Extinction rate of a population with one-way infection and pair annihilation

Each site of an infinite chain is empty (0) or holds a particle (1). Strings of adjacent sites change as follows:
1 → 0 at rate 1
10 → 11 at rate 1
11 → 00 at rate 0.25
Bound the gap α above the empty state: the supremum of the rates at which the mean particle number decays exponentially from every finite start.

Bounds are rounded outwards (lower ones down, upper ones up). The percentage width comes from the printed bounds.

Let [w] count the occurrences of a pattern w, with * for any site, and let a prime denote the expected rate of change. Empty sites can be eliminated, as in [10] = [1] − [11]. Then
[1]′ = −1.5[11]
[11]′ = [1] − 3.25[11] + [1*1] − 1.5[111]
[1*1]′ = [11] − 2[1*1] − 1.5[111] + [1**1] − 0.25[1*11] − 1.25[11*1]
[111]′ = [11] + [1*1] − 5.5[111] + [1*11] − 1.5[1111]

Lower bounds. These equations need not close. It is enough to find a combination F, at least a multiple of the particle number, with F′ ≤ −γF in every finite configuration; then α ≥ γ.
- F = [1] has F′ = −1.5[11]. On the configurations 1, 11, 101, 111, 1001, 1011, 1101, 1111, −F′/F is 0, 0.75, 0, 1.00, 0, 0.50, 0.50, 1.13. In general −F′ = 1.5[11] ≥ 0, which does not show decay.
- F = 20[1] − 9[11] = 11[1] + 9[01] has F′ = −9[1] − 0.75[11] − 9[1*1] + 13.5[111]. On the configurations 1, 11, 101, 111, 1001, 1011, 1101, 1111, −F′/F is 0.45, 0.60, 0.68, 0.57, 0.45, 0.72, 0.72, 0.55. In general −F′ − 0.45F = 0.3[11] + 4.5[011] + 9[101] ≥ 0, so α ≥ 0.45.
- F = 15[1] − 8[11] − 2[1*1] + 3[111] = 8[1] + 4[01] + 2[001] + [010] has F′ = −8[1] + 4.5[11] − [1*1] − 1.5[111] − 2[1**1] + 3.5[1*11] + 2.5[11*1] − 4.5[1111]. On the configurations 1, 11, 101, 111, 1001, 1011, 1101, 1111, −F′/F is 0.53, 0.52, 0.61, 0.58, 0.60, 0.54, 0.57, 0.63. In general −F′ − 0.52F = 0.03[1] + 0.17[010] + 0.04[101] + 1.81[111] + 0.5[0101] + 2[1001] + 1.5[1010] + 0.5[1111] ≥ 0, so α ≥ 0.52.

Upper bounds. Ending the process once its particles span more than 3 sites only speeds the decay. The shapes 1, 11, 101, 111 then have the generator G = [[−2,1,0,0], [2,−3.25,0,1], [2,0,−4,1], [0.5,2,1,−4.5]]. The vector f = (31, 38, 29, 32) has −Gf = (24, 29.5, 22, 23.5) ≤ 0.777f, so α ≤ 0.777. Widths 2, 4, 6, 9, 12 with f optimized give 1.08, 0.653, 0.576, 0.5553, 0.55287 (the last in 5 s).

An F with F′ ≥ −γF likewise gives α ≤ γ. Linear programs over the patterns up to each length, verified in integers, give:
length | α ≥ | α ≤ | seconds
1 | none | 1.50 | 0.2
2 | 0.455 | 0.853 | 0.2
3 | 0.5445 | 0.659 | 0.2
4 | 0.5513 | 0.594 | 0.2
5 | 0.55235 | 0.571 | 0.3
6 | 0.55252 | 0.5609 | 0.4
8 | 0.55257 | 0.5544 | 6

So 0.55257 ≤ α ≤ 0.55287, a width of 0.054% of the upper bound. Of the lengths tried, 2 is the first to prove exponential extinction.